Local energies for the Bose–Hubbard model on two squares that share a corner

The bonds ⟨ij⟩ are 1–2, 1–3, 2–4, 3–4, 4–5, 4–6, 5–7, 6–7. N bosons have H = −Σ t(bᵢ†bⱼ + bⱼ†bᵢ) + Σ U nᵢ(nᵢ − 1)/2. Enclose the lowest eigenvalue E₀ for
  (a) N = 2; t = 1; U = 4
  (b) N = 2; t = 1; U = 6
  (c) N = 2; t = 1; U = −2 on site 4 and 12 elsewhere

Bounds are rounded outwards (lower ones down, upper ones up). Percentages come from the rounded numbers as printed.

(a) Use the symmetric wavefunction ψ of the N positions, labelled by the sites' occupations. A hop from a site with n bosons then carries a factor n. No off-diagonal element is positive, so by Perron–Frobenius some ground state is nonnegative and has every symmetry. Up to the site permutations (1 7)(2 5 3 6) and (2 3), the amplitudes (with their weights) are ψ₁ on 2000000 (2), ψ₂ on 1100000 (8), ψ₃ on 1001000 (4), ψ₄ on 1000100 (8), ψ₅ on 1000001 (2), ψ₆ on 0200000 (4), ψ₇ on 0110000 (4), ψ₈ on 0101000 (8), ψ₉ on 0100100 (8), ψ₁₀ on 0002000 (1). The weight w counts the configurations that share an amplitude, times N!/Π nᵢ!. H is symmetric for the squared norm Σ wψ², and ⟨H⟩ = Σ wψ(Hψ)/Σ wψ². On the amplitudes, H acts as
  (Hψ)₁ = 4ψ₁ − 4ψ₂
  (Hψ)₂ = −ψ₁ − ψ₃ − ψ₆ − ψ₇
  (Hψ)₃ = −2ψ₂ − 2ψ₄ − 2ψ₈
  (Hψ)₄ = −ψ₃ − ψ₅ − 2ψ₉
  (Hψ)₅ = −4ψ₄
  (Hψ)₆ = −2ψ₂ + 4ψ₆ − 2ψ₈
  (Hψ)₇ = −2ψ₂ − 2ψ₈
  (Hψ)₈ = −ψ₃ − ψ₆ − ψ₇ − 2ψ₉ − ψ₁₀
  (Hψ)₉ = −2ψ₄ − 2ψ₈
  (Hψ)₁₀ = −8ψ₈ + 4ψ₁₀
The row sums are 0, −4, −6, −4, −4, 0, −4, −6, −4, −4, so E₀ ≥ −6 (Gershgorin).

For any positive ψ, the lowest level is a weighted average of the entry-by-entry ratios Hψ/ψ, as the overlap of ψ with that nonnegative ground state shows. So the least ratio is a lower bound (Barta), while ⟨H⟩ is an upper bound. ψ = (2, 3, 5, 4, 4, 2, 4, 5, 4, 5) gives Hψ = (−4, −13, −24, −17, −16, −8, −16, −24, −18, −20), with ratios of about −2, −4.33, −4.8, −4.25, −4, −4, −4, −4.8, −4.5, −4. The least gives E₀ ≥ −24/5 = −4.8, and ⟨H⟩ = (−16 − 312 − 480 − 544 − 128 − 64 − 256 − 960 − 576 − 100)/(8 + 72 + 100 + 128 + 32 + 16 + 64 + 200 + 128 + 25) = −3436/773 ≤ −4.4450.

ψ = (5, 9, 16, 11, 10, 6, 11, 16, 12, 15) gives Hψ = (−16, −38, −72, −50, −44, −26, −50, −72, −54, −68), with ratios of about −3.2, −4.22, −4.5, −4.55, −4.4, −4.33, −4.55, −4.5, −4.5, −4.53. The least gives E₀ ≥ −50/11 ≥ −4.5455, and ⟨H⟩ = (−160 − 2736 − 4608 − 4400 − 880 − 624 − 2200 − 9216 − 5184 − 1020)/(50 + 648 + 1024 + 968 + 200 + 144 + 484 + 2048 + 1152 + 225) ≤ −4.4689.

Hence −4.5455 ≤ E₀ ≤ −4.4689, a gap of 1.7% of the trial energy's depth below the best unsymmetrized configuration (at 0). Numerically (uncertified) E₀ ≈ −4.4739, so the lower bound has 93% of the slack.

(b) Now
  (Hψ)₁ = 6ψ₁ − 4ψ₂
  (Hψ)₂ = −ψ₁ − ψ₃ − ψ₆ − ψ₇
  (Hψ)₃ = −2ψ₂ − 2ψ₄ − 2ψ₈
  (Hψ)₄ = −ψ₃ − ψ₅ − 2ψ₉
  (Hψ)₅ = −4ψ₄
  (Hψ)₆ = −2ψ₂ + 6ψ₆ − 2ψ₈
  (Hψ)₇ = −2ψ₂ − 2ψ₈
  (Hψ)₈ = −ψ₃ − ψ₆ − ψ₇ − 2ψ₉ − ψ₁₀
  (Hψ)₉ = −2ψ₄ − 2ψ₈
  (Hψ)₁₀ = −8ψ₈ + 6ψ₁₀
The row sums are 2, −4, −6, −4, −4, 2, −4, −6, −4, −2, so E₀ ≥ −6.

ψ = (2, 3, 6, 5, 5, 2, 4, 6, 5, 5) gives Hψ = (0, −14, −28, −21, −20, −6, −18, −27, −22, −18), with ratios of about 0, −4.67, −4.67, −4.2, −4, −3, −4.5, −4.5, −4.4, −3.6. The least gives E₀ ≥ −14/3 ≥ −4.6667, and ⟨H⟩ = (−336 − 672 − 840 − 200 − 48 − 288 − 1296 − 880 − 90)/(8 + 72 + 144 + 200 + 50 + 16 + 64 + 288 + 200 + 25) = −4650/1067 ≤ −4.3580.

ψ = (4, 9, 18, 13, 12, 5, 12, 17, 14, 13) gives Hψ = (−12, −39, −78, −58, −52, −22, −52, −76, −60, −58), with ratios of about −3, −4.33, −4.33, −4.46, −4.33, −4.4, −4.33, −4.47, −4.29, −4.46. The least gives E₀ ≥ −76/17 ≥ −4.4706, and ⟨H⟩ = (−96 − 2808 − 5616 − 6032 − 1248 − 440 − 2496 − 10336 − 6720 − 754)/(32 + 648 + 1296 + 1352 + 288 + 100 + 576 + 2312 + 1568 + 169) ≤ −4.3814.

Hence −4.4706 ≤ E₀ ≤ −4.3814, a gap of 2.0% of the trial energy's depth below the best unsymmetrized configuration (at 0). Numerically E₀ ≈ −4.3834, so the lower bound has 98% of the slack.

(c) Now
  (Hψ)₁ = 12ψ₁ − 4ψ₂
  (Hψ)₂ = −ψ₁ − ψ₃ − ψ₆ − ψ₇
  (Hψ)₃ = −2ψ₂ − 2ψ₄ − 2ψ₈
  (Hψ)₄ = −ψ₃ − ψ₅ − 2ψ₉
  (Hψ)₅ = −4ψ₄
  (Hψ)₆ = −2ψ₂ + 12ψ₆ − 2ψ₈
  (Hψ)₇ = −2ψ₂ − 2ψ₈
  (Hψ)₈ = −ψ₃ − ψ₆ − ψ₇ − 2ψ₉ − ψ₁₀
  (Hψ)₉ = −2ψ₄ − 2ψ₈
  (Hψ)₁₀ = −8ψ₈ − 2ψ₁₀
The row sums are 8, −4, −6, −4, −4, 8, −4, −6, −4, −10, so E₀ ≥ −10.

ψ = (1, 1, 2, 1, 1, 1, 1, 2, 1, 4) gives Hψ = (8, −5, −8, −5, −4, 6, −6, −10, −6, −24), with ratios 8, −5, −4, −5, −4, 6, −6, −5, −6, −6. The least gives E₀ ≥ −6, and ⟨H⟩ = (16 − 40 − 64 − 40 − 8 + 24 − 24 − 160 − 48 − 96)/(2 + 8 + 16 + 8 + 2 + 4 + 4 + 32 + 8 + 16) = −22/5 = −4.4.

ψ = (1, 2, 4, 3, 3, 1, 3, 5, 3, 12) gives Hψ = (4, −9, −20, −13, −12, −2, −14, −26, −16, −64), with ratios of about 4, −4.5, −5, −4.33, −4, −2, −4.67, −5.2, −5.33, −5.33. The least gives E₀ ≥ −16/3 ≥ −5.3334, and ⟨H⟩ = (8 − 144 − 320 − 312 − 72 − 8 − 168 − 1040 − 384 − 768)/(2 + 32 + 64 + 72 + 18 + 4 + 36 + 200 + 72 + 144) = −802/161 ≤ −4.9813.

Hence −5.3334 ≤ E₀ ≤ −4.9813, a gap of 12% of the trial energy's depth below the best unsymmetrized configuration (at −2). Numerically E₀ ≈ −5.0596, so the lower bound has 78% of the slack.